Three lower bounds compared for a three-term power-law potential in two dimensions

(a) A particle in two dimensions has H = −∇² + V with V = r²/2 + r/2 − 10/r (ħ²/2m = 1). E₀ is its lowest energy with angular momentum ℓ = 1. Bound E₀ by a solvable potential, by a factorization and by Temple's inequality.
(b) As in (a), with V = r² + r/2 − 10/r.

Bounds are rounded outwards (lower ones down, upper ones up), and energy variances are rounded up. Gaps, percentages and ratios of misses come from the rounded numbers as printed.

(a) Writing ψ = re^(iθ)f(r) makes f a radial function in 4 dimensions, with ∇²f = f″ + 3f′/r and weight r³.

The Coulomb potential V₀ = −51/(5r) has levels eₙ = −2601/(25(2n + 3)²). Since
  r(V − V₀ − 3/4) = r³/2 + r²/2 − 3r/4 + 1/5 = (1/2)r(r − 1/2)² + (r − 7/16)² + 11/1280 ≥ 0
min–max gives E₀ ≥ −289/25 + 3/4 = −1081/100.

For real W(r), integrating ‖f′ + Wf‖² by parts gives H = A†A + U, with A = d/dr + W and U = V + div W − W², where div W = W′ + 3W/r (it is enough to treat f that vanish near r = 0). As A†A ≥ 0, E₀ ≥ inf U, and a number lies under U if the difference can be written with no negative term. With W = br + a, U = (1/2 − b²)r² + (1/2 − 2ab)r + 4b − a² + (3a − 10)/r, and inf U is largest near a = 3.33 and b = 0.158. For W = r/6 + 10/3,
  div W = 2/3 + 10/r and W² = r²/36 + 10r/9 + 100/9
  U = 17r²/36 − 11r/18 − 94/9
  U + 2171/204 = 17r²/36 − 11r/18 + 121/612 = (17/36)(r − 11/17)² ≥ 0
so E₀ ≥ −2171/204 > −10.64216.

Let E₁ be the next level in this sector. The Coulomb potential V₀ = −12/r has levels eₙ = −144/(2n + 3)². Since
  r(V − V₀ − 17/6) = r³/2 + r²/2 − 17r/6 + 2 = (r − 1)²(r/2 + 4/3) + (1/6)(r − 2)² ≥ 0
min–max gives E₁ ≥ −144/25 + 17/6 = −439/150 > −3. If E₁ ≥ ρ, then (H − E₀)(H − ρ) ≥ 0, so a state of mean energy η < ρ and variance σ² gives Temple's bounds η − σ²/(ρ − η) ≤ E₀ ≤ η.

For f = (1 − r/3)φ with φ = e^(−3r), (H + 11)f = (−r³/6 + r²/3 − r/6 + 1/3)φ. Averaging over the normalized φ², ⟨rⁿ⁺¹⟩/⟨rⁿ⟩ = (n + 4)/6, so ⟨r⟩ = 2/3, ⟨r²⟩ = 5/9, ⟨r³⟩ = 5/9, ⟨r⁴⟩ = 35/54, ⟨r⁵⟩ = 70/81 and ⟨r⁶⟩ = 35/27. Then
  ‖f‖² = ⟨r²/9 − 2r/3 + 1⟩ = 5/81 − 4/9 + 1 = 50/81
  (f, (H + 11)f) = ⟨r⁴/18 − 5r³/18 + 7r²/18 − 5r/18 + 1/3⟩ = 35/972 − 25/162 + 35/162 − 5/27 + 1/3 = 239/972
  ‖(H + 11)f‖² = ⟨r⁶/36 − r⁵/9 + r⁴/6 − 2r³/9 + r²/4 − r/9 + 1/9⟩ = 35/972 − 70/729 + 35/324 − 10/81 + 5/36 − 2/27 + 1/9 = 293/2916
so η = −11 + (239/972)/(50/81) = −6361/600 and σ² = (293/2916)/(50/81) − (239/600)² < 0.00411. Thus E₀ ≥ −6361/600 − 0.00411/(−3 + 6361/600) > −10.60221.

So −10.60221 ≤ E₀ ≤ −10.60166, a gap of 0.0047% of the kinetic energy (11.8). Numerically (uncertified) E₀ ≈ −10.602005. On the same scale the lower bounds −10.81000, −10.64216 and −10.60221 miss it by 1.8%, 0.34% and 0.0017%, and the upper by 0.0029%. Here Temple's inequality comes 0.040155/0.000205 ≈ 196 times closer than the factorization.

(b) The Coulomb potential V₀ = −51/(5r) has levels eₙ = −2601/(25(2n + 3)²). Since
  r(V − V₀ − 21/25) = r³ + r²/2 − 21r/25 + 1/5 = (r − 2/5)²(r + 5/4) + r²/20 ≥ 0
min–max gives E₀ ≥ −289/25 + 21/25 = −268/25.

With W = br + a, U = (1 − b²)r² + (1/2 − 2ab)r + 4b − a² + (3a − 10)/r, and inf U is largest near a = 3.33 and b = 0.238. For W = r/4 + 10/3,
  div W = 1 + 10/r and W² = r²/16 + 5r/3 + 100/9
  U = 15r²/16 − 7r/6 − 91/9
  U + 419/40 = 15r²/16 − 7r/6 + 131/360 = (15/16)(r − 28/45)² + 1/1080 ≥ 0
so E₀ ≥ −419/40 = −10.475.

The Coulomb potential V₀ = −12/r has levels eₙ = −144/(2n + 3)². Since
  r(V − V₀ − 17/5) = r³ + r²/2 − 17r/5 + 2 = r(r − 3/4)² + 2(r − 1)² + 3r/80 ≥ 0
min–max gives E₁ ≥ −144/25 + 17/5 = −59/25 > −5/2.

For f = (1 − 9r/25)φ with φ = e^(−3r), (H + 10)f = (−9r³/25 + 41r²/50 + 7r/50 − 4/5 + 2/(25r))φ. Averaging over the normalized φ², ⟨rⁿ⁺¹⟩/⟨rⁿ⟩ = (n + 4)/6, so ⟨1/r²⟩ = 6, ⟨1/r⟩ = 2, ⟨r⟩ = 2/3, ⟨r²⟩ = 5/9, ⟨r³⟩ = 5/9, ⟨r⁴⟩ = 35/54, ⟨r⁵⟩ = 70/81 and ⟨r⁶⟩ = 35/27. Then
  ‖f‖² = ⟨81r²/625 − 18r/25 + 1⟩ = 9/125 − 12/25 + 1 = 74/125
  (f, (H + 10)f) = ⟨81r⁴/625 − 819r³/1250 + 481r²/625 + 107r/250 − 518/625 + 2/(25r)⟩ = 21/250 − 91/250 + 481/1125 + 107/375 − 518/625 + 4/25 = −1327/5625
  ‖(H + 10)f‖² = ⟨81r⁶/625 − 369r⁵/625 + 1429r⁴/2500 + 1007r³/1250 − 27r²/20 − 58r/625 + 414/625 − 16/(125r) + 4/(625r²)⟩ = 21/125 − 574/1125 + 10003/27000 + 1007/2250 − 3/4 − 116/1875 + 414/625 − 32/125 + 24/625 = 14681/135000
so η = −10 + (−1327/5625)/(74/125) = −34627/3330 and σ² = (14681/135000)/(74/125) − (1327/3330)² < 0.0249. Thus E₀ ≥ −34627/3330 − 0.0249/(−5/2 + 34627/3330) > −10.4017.

So −10.4017 ≤ E₀ ≤ −10.3984, a gap of 0.027% of the kinetic energy (12.2). Numerically (uncertified) E₀ ≈ −10.40004. On the same scale the lower bounds −10.7200, −10.4750 and −10.4017 miss it by 2.6%, 0.61% and 0.014%, and the upper by 0.013%. Here Temple's inequality comes 0.07496/0.00166 ≈ 45 times closer than the factorization.